Boundary terms in a cluster bound for the Hubbard model with correlated hopping on the dimerized chain at n = 1/3

Spin-½ electrons move on an infinite one-dimensional lattice with sites A and B in each cell. Each cell's bonds, with the far end's cell offset in brackets, are of two types:
  α (strong): A–B, with t = 1, κ = 0.4
  β (weak): B–A(1), with t = 0.8, κ = 0.32
Each site has two bonds.

  H = Σ_bonds [−t T_ij + κ(X_ij + X_ji)] + Σ_sites U d_i,

with T_ij = Σ_σ (c†_iσ c_jσ + h.c.), n_i = n_i↑ + n_i↓, d_i = n_i↑ n_i↓ and X_ij = Σ_σ (c†_iσ c_jσ + h.c.) n_i,−σ. Here U = 12. There are n = 1/3 electrons per site, or 2/3 per cell, and e is the ground-state energy per site.

Take the cluster A0 B0 A1 B1 A2, with sites numbered 1 to 5 in that order. Sites are named by position, so B1 is site B of cell 1. Which equalities between the means of equivalent operators raise its lower bound on e most, starting from equal weights?

Bounds are rounded outwards (lower ones down, upper ones up). Gaps and percentages come from the printed numbers.

Averaging a ground state over the lattice's symmetries keeps its energy and gives equivalent terms equal means. All sites are equivalent. So if a cluster operator h has the same total coefficient, for each type of term, as one cell of H − μ Σ n_i, then 2e − (2/3)μ = ⟨h⟩, which is at least the lowest level λ of h over all sectors of particle number and Sᶻ. Each bound has its own best μ, and a cluster's means refer to a mixture of the lowest states of h with the right density. The cluster has the bonds α 12 34, β 23 45. Equal weights give
  h = −0.5(T_12 + T_34) − 0.4(T_23 + T_45) + 4.8(d_1 + d_2 + d_3 + d_4 + d_5) + 0.2(X_12 + X_21 + X_34 + X_43) + 0.16(X_23 + X_32 + X_45 + X_54) − μ[0.4(n_1 + n_2 + n_3 + n_4 + n_5)],
and e ≥ −0.5488 at μ ≈ −1.19. The largest sector has 100 states. Some of the means that should agree are (uncertified)
  X_12 0.002, X_21 0.007, X_34 0.018, X_43 0.011;
  T_23 0.561, T_45 0.541;
  X_23 0.019, X_32 0.025, X_45 0.004, X_54 0.001;
  n_1 0.293, n_2 0.419, n_3 0.353, n_4 0.416, n_5 0.186.

Upper bounds come from trial states. Uncorrelated sites, filled at random so as to minimize just the on-site terms, have energy 0. A Hartree–Fock state (local spins up to 0.17, a net spin of 0.17 per site) gives e ≤ −0.4977. Matrix-product states of bond dimension 16, 40 and 100 give e ≤ −0.5009, −0.5012 and −0.5013. A gap is the distance from a lower bound to −0.5013, relative to the energy 0.5013 gained over the uncorrelated sites.

If operators F and G are equivalent in the lattice, a multiple of F − G may be added to h, and the best one forces ⟨F⟩ = ⟨G⟩. We write S_i for the spin at i and S_ij = ½ c†_i σ c_j + h.c. (σ being the Pauli matrices). For the five types of operator whose means disagree most, among simple ones on up to three orbitals, imposing just the most violated relation gives
  n_2 − n_5, with mean 0.233: e ≥ −0.5376;
  n_2 T_34 − n_5 T_34, with mean 0.205: e ≥ −0.5340;
  S_5·S_34 − S_2·S_34, with mean 0.154: e ≥ −0.5447;
  n_2 n_4 − n_3 n_5, with mean 0.130: e ≥ −0.5366;
  n_2 T_45 − n_5 T_23, with mean 0.121: e ≥ −0.5366.
Each step below makes such trials and keeps the best, reoptimizing all coefficients. An arrow is a translation, and ~ another symmetry.
step | F | G | their sites | ⟨F⟩, ⟨G⟩ before | both after | lower bound | its rise as a share of the starting gap
1 | n_2 T_34 | n_5 T_34 | B0 A1 B1 ~ A2 A1 B1 | 0.235, 0.030 | 0.126 | −0.5340 | 31%
2 | n_4 T_23 | n_1 T_23 | B1 B0 A1 ~ A0 B0 A1 | 0.166, 0.040 | 0.101 | −0.5274 | 14%
3 | n_4 | n_5 | B1 ~ A2 | 0.359, 0.295 | 0.325 | −0.5263 | 2.3%
4 | T_23 | T_45 | B0 A1 → B1 A2 | 0.606, 0.552 | 0.578 | −0.5259 | 0.8%
5 | X_41 | X_14 | B1 A0 ~ A0 B1 | 0.021, 0.010 | 0.015 | −0.5257 | 0.4%
6 | T_35 | T_13 | A1 A2 → A0 A1 | 0.485, 0.465 | 0.475 | −0.5256 | 0.2%
7 | X_25 | X_52 | B0 A2 ~ A2 B0 | 0.019, 0.010 | 0.014 | −0.5255 | 0.2%
8 | n_2 | n_1 | B0 ~ A0 | 0.338, 0.328 | 0.332 | −0.5255 | 0%
9 | T_35 | T_24 | A1 A2 ~ B0 B1 | 0.481, 0.469 | 0.477 | −0.5252 | 0.6%

Steps 1, 2, 5, 6, 7 and 9 bring in operators that h did not contain. Rounded to three decimals, the final certificate, at μ = −1.1, adds to h
  0.182(n_2 T_34 − n_5 T_34) + 0.124(n_4 T_23 − n_1 T_23) + 0.125(n_4 − n_5) + 0.009(T_23 − T_45) + 0.112(X_41 − X_14) − 0.035(T_35 − T_13) + 0.106(X_25 − X_52) + 0.079(n_2 − n_1) + 0.073(T_35 − T_24).
With 0, 1, 2, … electrons the lowest levels are about 0.00, −0.317, −0.317, −0.14, 0.72, 2.01, 6.97, 12.11, 17.35, 22.94, 28.40. The proved minimum gives e ≥ [−0.3172 − 1.1 × 2/3]/2 ≥ −0.5253. A separate certificate, not shown, has less rounded coefficients, and its own minimum over all particle numbers gives −0.5252.

Optimizing the weights of H's terms imposes 16 relations and gives −0.5251. Whole families, with P_ij = c†_i↑ c†_i↓ c_j↓ c_j↑ + h.c., Y_ij = Σ_σ (c†_iσ c_jσ + h.c.)(n_i,−σ − n_j,−σ)² and R_kij = c†_k↑ c†_k↓ (c_i↓ c_j↑ + c_j↓ c_i↑) + h.c., add next to nothing to that. The trials were of T_ij, n_i n_j, S_i·S_j, P_ij, X_ij, Y_ij, n_i d_j, d_i d_j, n_k T_ij, S_k·S_ij, R_kij, d_k T_ij, n_k n_i n_j, n_k S_i·S_j and d_k S_i·S_j, alone and in combination.

The gap 0.0238 of the best bound splits among the terms of H by the difference of their uncertified means:
term | coefficient per site | mean in the bound | in the best trial state | part of the gap
d_i | 12 | 0.00030 | 0.00025 | −0.001
T_ij on α bonds | −0.5 | 0.6102 | 0.5912 | 0.010
X_ij on α bonds | 0.4 | 0.0076 | 0.0063 | −0.001
T_ij on β bonds | −0.4 | 0.5739 | 0.5345 | 0.016
X_ij on β bonds | 0.32 | 0.0093 | 0.0078 | −0.0005

Result: −0.5251 ≤ e ≤ −0.5013, a gap of 4.7%. The lower bound comes from optimizing the weights of H's terms, by a separate certificate that is not shown.